When does the finite-range well (1 − √r)/√r first bind in two dimensions, |m| = 1? Pointwise and averaged bounds

Take H = −∇² − g v(r) (ħ = 1, mass ½) in the continuum in two dimensions, with v(r) = (1 − √r)/√r for r < 1 and v = 0 beyond. Bound states with |m| = 1 appear at g = g₁, g₂, …. Write the radial function at zero energy as r f, and bound g₁ by iterating from f₀ = 1. Compare the start 1 − r²/2, and the case of |m| = 2.

Bounds are rounded outwards (lower ones down, upper ones up), and Temple's parameter ρ is rounded down. Errors and gaps come from the printed numbers.

Let h = Gf be the bounded solution of −h″ − 3h′/r = v f on r ≤ 1 with h′(1) = −2h(1), which joins on to the radial function 1/r outside. G has a positive kernel and eigenvalues 1/gⱼ, so g₁ lies between the extremes of f/Gf for any positive f (Collatz–Wielandt). Put fₙ₊₁ = Gfₙ.

v f₀ = 1/√r − 1
f₁ = 1/12 − 4r^(3/2)/21 + r²/8
f₀/f₁ has its minimum 1/(1/12) = 12 at r = 0, and has its maximum 1/(1/56) = 56 at r = 1.
v f₁ = 1/(12√r) − 1/12 − 4r/21 + 53r^(3/2)/168 − r²/8
f₂ = 131/28224 − r^(3/2)/63 + r²/96 + 4r³/315 − 53r^(7/2)/3234 + r⁴/192
f₁/f₂ has its minimum (1/12)/(131/28224) = 2352/131 ≈ 17.954 at r = 0, and has its maximum (1/56)/(13/18480) = 330/13 ≈ 25.385 at r = 1. Then f₃ and f₄ are found in the same way, but not written out.

G is symmetric, so aᵢ₊ⱼ = ∫₀¹ r³ v fᵢ fⱼ dr depends only on i + j, and each aₖ/aₖ₊₁ is a Rayleigh quotient above g₁.
a₀ = 2/7 − 1/4 = 1/28 ≈ 0.03571429
a₁ = 1/42 − 1/48 − 4/105 + 53/924 − 1/48 = 13/9240 ≈ 0.001406926, a₀/a₁ = 330/13 ≈ 25.38462
a₂ = 69907/1130088960 ≈ 0.00006185973, a₁/a₂ = 1589952/69907 ≈ 22.74382
a₃ ≈ 2.791054×10⁻⁶, a₂/a₃ ≈ 22.16357
a₄ ≈ 1.268208×10⁻⁷, a₃/a₄ ≈ 22.00786

Temple's inequality needs a number ρ ≤ g₂. Here Tr G = ∫₀¹ r v dr/2 = 1/12 ≈ 0.083333, so g₁ ≤ a₁/a₂ ≤ 22.75 gives g₂ ≥ 1/(1/12 − 1/22.75) ≥ 25.3. Likewise Tr G² = 11/4704 ≈ 0.0023384 gives g₂ ≥ 49.6. With ρ = 49.6, g₁ ≥ (ρaₖ₊₁ − aₖ)/(ρaₖ₊₂ − aₖ₊₁) if the numerator is positive, and k = 0 gives about 0.0340693/0.00166132. The row for fₙ gives the extremes of fₙ₋₁/fₙ, and then Temple's lower and Rayleigh's upper bound from the unrounded moments up to a₂ₙ, each pair with its relative gap.

iterate | least ratio | greatest | gap/g₁ | Temple | Rayleigh | gap/g₁
f₁ | 12.0 | 56.0 | 201% | 20.5 | 22.75 | 10%
f₂ | 17.9 | 25.4 | 34% | 21.883 | 22.008 | 0.57%
f₃ | 20.4 | 22.75 | 11% | 21.9390 | 21.9497 | 0.049%
f₄ | 21.45 | 22.17 | 3.3% | 21.94346 | 21.94444 | 0.0045%

A validated node count gives 21.943902 < g₁ < 21.943903, and g₂ ≈ 72.16. Measured from the middle of that interval, the last step divided the least ratio's error by 3.1 and Rayleigh's by 11. Knowing g₂ ≥ 72.1 would raise Temple's bound at f₂ to 21.9394, and cut its error from 0.28% to 0.021%.

Starting instead from f₀ = 1 − r²/2:
v f₀ = 1/√r − 1 − r^(3/2)/2 + r²/2
f₁ = 25/336 − 4r^(3/2)/21 + r²/8 + 2r^(7/2)/77 − r⁴/48
f₀/f₁ has its minimum 1/(25/336) = 336/25 = 13.44 at r = 0, and has its maximum (1/2)/(13/924) = 462/13 ≈ 35.538 at r = 1.
v f₁ = 25/(336√r) − 25/336 − 4r/21 + 53r^(3/2)/168 − r²/8 + 2r³/77 − 173r^(7/2)/3696 + r⁴/48
f₂ = 7543/1897280 − 25r^(3/2)/1764 + 25r²/2688 + 4r³/315 − 53r^(7/2)/3234 + r⁴/192 − 2r⁵/2695 + 173r^(11/2)/152460 − r⁶/2304
f₁/f₂ has its minimum (25/336)/(7543/1897280) = 423500/22629 ≈ 18.715 at r = 0, and has its maximum (13/924)/(3607/6209280) = 87360/3607 ≈ 24.220 at r = 1.
a₀ = 2/7 − 1/4 − 2/11 + 1/6 + 1/30 − 1/32 = 279/12320 ≈ 0.02264610
a₁ = 28409/29494080 ≈ 0.0009632102, a₀/a₁ = 667926/28409 ≈ 23.51107
a₂ ≈ 0.000043076332, a₁/a₂ ≈ 22.36054
So a₁/a₂ gives g₁ ≤ 22.37, an error of 1.9% instead of 3.7%, and f₁/f₂ lies between 18.7 and 24.3, a gap of 26% instead of 34%.

For |m| = 2, the radial function is r²f, −h″ − 5h′/r = v f with h′(1) = −4h(1), and aᵢ₊ⱼ = ∫₀¹ r⁵ v fᵢ fⱼ dr. From f₀ = 1:
v f₀ = 1/√r − 1
f₁ = 1/24 − 4r^(3/2)/33 + r²/12
f₀/f₁ has its minimum 1/(1/24) = 24 at r = 0, and has its maximum 1/(1/264) = 264 at r = 1.
v f₁ = 1/(24√r) − 1/24 − 4r/33 + 9r^(3/2)/44 − r²/12
f₂ = 23/22176 − r^(3/2)/198 + r²/288 + 4r³/693 − 3r^(7/2)/385 + r⁴/384
f₁/f₂ has its minimum (1/24)/(23/22176) = 924/23 ≈ 40.174 at r = 0, and has its maximum (1/264)/(19/443520) = 1680/19 ≈ 88.421 at r = 1.
a₀ = 2/11 − 1/6 = 1/66 ≈ 0.01515152
a₁ = 1/132 − 1/144 − 4/231 + 3/110 − 1/96 = 19/110880 ≈ 0.0001713564, a₀/a₁ = 1680/19 ≈ 88.42105
a₂ = 1711/709121952 ≈ 2.412843×10⁻⁶, a₁/a₂ = 607563/8555 ≈ 71.01847
a₃ ≈ 3.6525544×10⁻⁸, a₂/a₃ = 581794752/8807191 ≈ 66.05906
a₄ ≈ 5.6865807×10⁻¹⁰, a₃/a₄ ≈ 64.23112
Tr G³ = 293/65049600 ≈ 4.5043×10⁻⁶ and g₁ ≤ a₁/a₂ ≤ 71.02 allow ρ = 83.5. Temple's quotient at f₂ is about (6.37040×10⁻⁷)/(1.09574×10⁻⁸), so the moments give 58.1 ≤ g₁ ≤ 64.3, while f₁/f₂ lies between 40.1 and 88.5. These gaps are 9.9% and 77% of the node count's g₁ ≈ 62.90.